Relaxation rate of the Fredrickson–Andersen chain

In equilibrium the sites of an infinite chain independently hold 0 or 1, with probabilities 2/3 and 1/3. Site i is redrawn at rate 1 if at least one of the sets {i − 1} and {i + 1} holds only 1's, and is frozen otherwise. Bound the generator's gap Δ.

All bounds are rounded outwards (lower ones down, upper ones up). The percentage width comes from the printed bounds.

Minus the generator is H = Σhᵢ, where hᵢ = g(1 − average over site i), and the rate g depends on the context, which is written with a dot for that site. A site with 1 on its right is always mobile, so that string can spread to free any site, and only constants are invariant.

On 2 free sites (in parentheses) between fixed ones, the nonzero blocks of H are
0(00,01,10,11)1 (and 1 more with this spectrum): [[1,−1,0,0], [−2,3,0,−1], [0,0,1,−1], [0,−2,−2,4]]/3, characteristic polynomial x(x − 1)(3x² − 6x + 1), eigenvalues 0, (3 − √6)/3, 1, (3 + √6)/3
0(01,10,11)0: [[1,0,−1], [0,1,−1], [−2,−2,4]]/3, eigenvalues 0, 1/3, 5/3
1(00,01,10,11)1: [[2,−1,−1,0], [−2,3,0,−1], [−2,0,3,−1], [0,−2,−2,4]]/3, eigenvalues 0, 1 (×2), 2

On 3 free sites, the slowest blocks of H are
0(000,001,010,011,100,101,110,111)1 (and 1 more with this spectrum): [[1,−1,0,0,0,0,0,0], [−2,3,0,−1,0,0,0,0], [0,0,2,−1,0,0,−1,0], [0,−2,−2,5,0,0,0,−1], [0,0,0,0,2,−1,−1,0], [0,0,0,0,−2,3,0,−1], [0,0,−2,0,−2,0,5,−1], [0,0,0,−2,0,−2,−2,6]]/3, characteristic polynomial x(x − 1)(81x⁶ − 648x⁵ + 1962x⁴ − 2796x³ + 1869x² − 492x + 32), eigenvalues 0, 0.0944, 0.409, 1, 1.18, …
0(001,010,011,100,101,110,111)0: [[1,0,−1,0,0,0,0], [0,2,−1,0,0,−1,0], [−2,−2,5,0,0,0,−1], [0,0,0,1,0,−1,0], [0,0,0,0,1,0,−1], [0,−2,0,−2,0,5,−1], [0,0,−2,0,−2,−2,6]]/3, characteristic polynomial x(3x² − 6x + 1)(81x⁴ − 405x³ + 603x² − 285x + 38), eigenvalues 0, (3 − √6)/3, 0.225, 0.487, 1.58, …

Upper bounds. A test function Σₓe^(ikx)uₓ gives Δ ≤ f/S, its Dirichlet form over its variance, per site. Below, [w] is 1 where the string w occurs and 0 elsewhere. For u = [000000] at k = 0, f sums probability × rate × |change|² over one direction of each move that contributes: 00000(1→0)1 32/2187 × 2/3 × 1; 1(1→0)00000 32/2187 × 2/3 × 1. S is the Fourier sum of the covariances at all distances, and both come from unrounded values. The best few distinct bounds from each length of string, with k the best multiple of π/2 or π/3 for each u:
u | mean | covariance at distance 0, 1, … | k | S | f | Δ ≤
[0] | 2/3 | 2/9 | 0 | 2/9 | 10/81 | 5/9
[00] | 4/9 | 20/81, 8/81 | 0 | 4/9 | 8/81 | 2/9
[01] | 2/9 | 14/81, −4/81 | 0 | 2/27 | 2/81 | 1/3
[000] | 8/27 | 152/729, 80/729, 32/729 | 0 | 376/729 | 16/243 | 6/47
[001] | 4/27 | 92/729, −16/729, −16/729 | π/3 | 92/729 | 16/243 | 12/23
[0000] | 16/81 | 1040/6561, 608/6561, 320/6561, 128/6561 | 0 | 3152/6561 | 32/729 | 18/197
[00000] | 32/243 | 0.114, 0.0704, 0.0412, 0.0217, … | 0 | 7840/19683 | 64/2187 | 18/245
[000000] | 64/729 | 0.0801, 0.0508, 0.0313, 0.0183, … | 0 | 0.308 | 128/6561 | 0.0634
Optimizing u on 2, 3, 7, 9 sites (2, 4, 64, 256 parameters, 0.3 s) gives Δ ≤ 0.147, 0.0811, 0.0376, 0.0316 at k = 0.

Lower bounds. Let εₘ be the least nonzero level of m consecutive terms with the worst fixed boundary. Terms more than 1 apart commute, so their products are ≥ 0, and ‖h‖ ≤ 1. Squaring the block and adding its translates, as Knabe did, then gives Δ ≥ (mεₘ − 1)/(m − 1), which no length below makes positive. More flexibly, a semidefinite program makes Σᵢⱼhᵢhⱼ/(m − |i − j|) − γΣhᵢ/m + Y⊗1 − 1⊗Y ≥ 0 on the block, where Y acts on the excited states of m − 1 terms, within each class of strings that they connect. Over all translates Y cancels and only distant products are missing, so H² ≥ γH and Δ ≥ γ.
m | largest matrix | εₘ ≥ | that boundary | unknowns in Y | γ | seconds
2 | 4 | 0.1835 | 0…1 | 3 | fails (≈ −0.53) | 0.01
3 | 8 | 0.0944 | 0…1 | 21 | fails (≈ −0.021) | 0.01
4 | 16 | 0.0601 | 0…1 | 105 | 0.00612 | 0.03
5 | 32 | 0.0434 | 0…1 | 465 | 0.00787 | 0.09
6 | 64 | 0.0340 | 0…1 | 1953 | 0.00802 | 2
7 | 128 | 0.0280 | 0…1 | 8001 | 0.00808 | 86
8 | 256 | 0.0240 | 0…1 | – | not run | 0.2

What mattered at m = 6. Each version of that inequality is limited by a worst block state (uncertified), whose products at distance 0, 1, … add up to about the best γ, in units of its energy. With Y = 0 it has 7, 19, 24, 24, 19, 7% of its energy on successive terms (averaged over degenerate states), whereas Y forces equal shares.
version | % of its energy in the leading contexts | products by distance | γ
Y = 0 | 0·1: 44, 1·0: 44, 1·1: 12 | 1.000, −1.227, 0.083, 0.005, 0.0003, ≈0 | none
no products beyond distance 1 | 0·1: 36, 1·0: 36, 1·1: 28 | 1.000, −1.206 | none
full | 0·1: 47, 1·0: 47, 1·1: 6 | 1.0000, −1.0465, 0.0524, 0.0021, 0.0001, ≈0 | 0.00802

So 0.00808 ≤ Δ ≤ 0.0316, a width of 74% of the upper bound.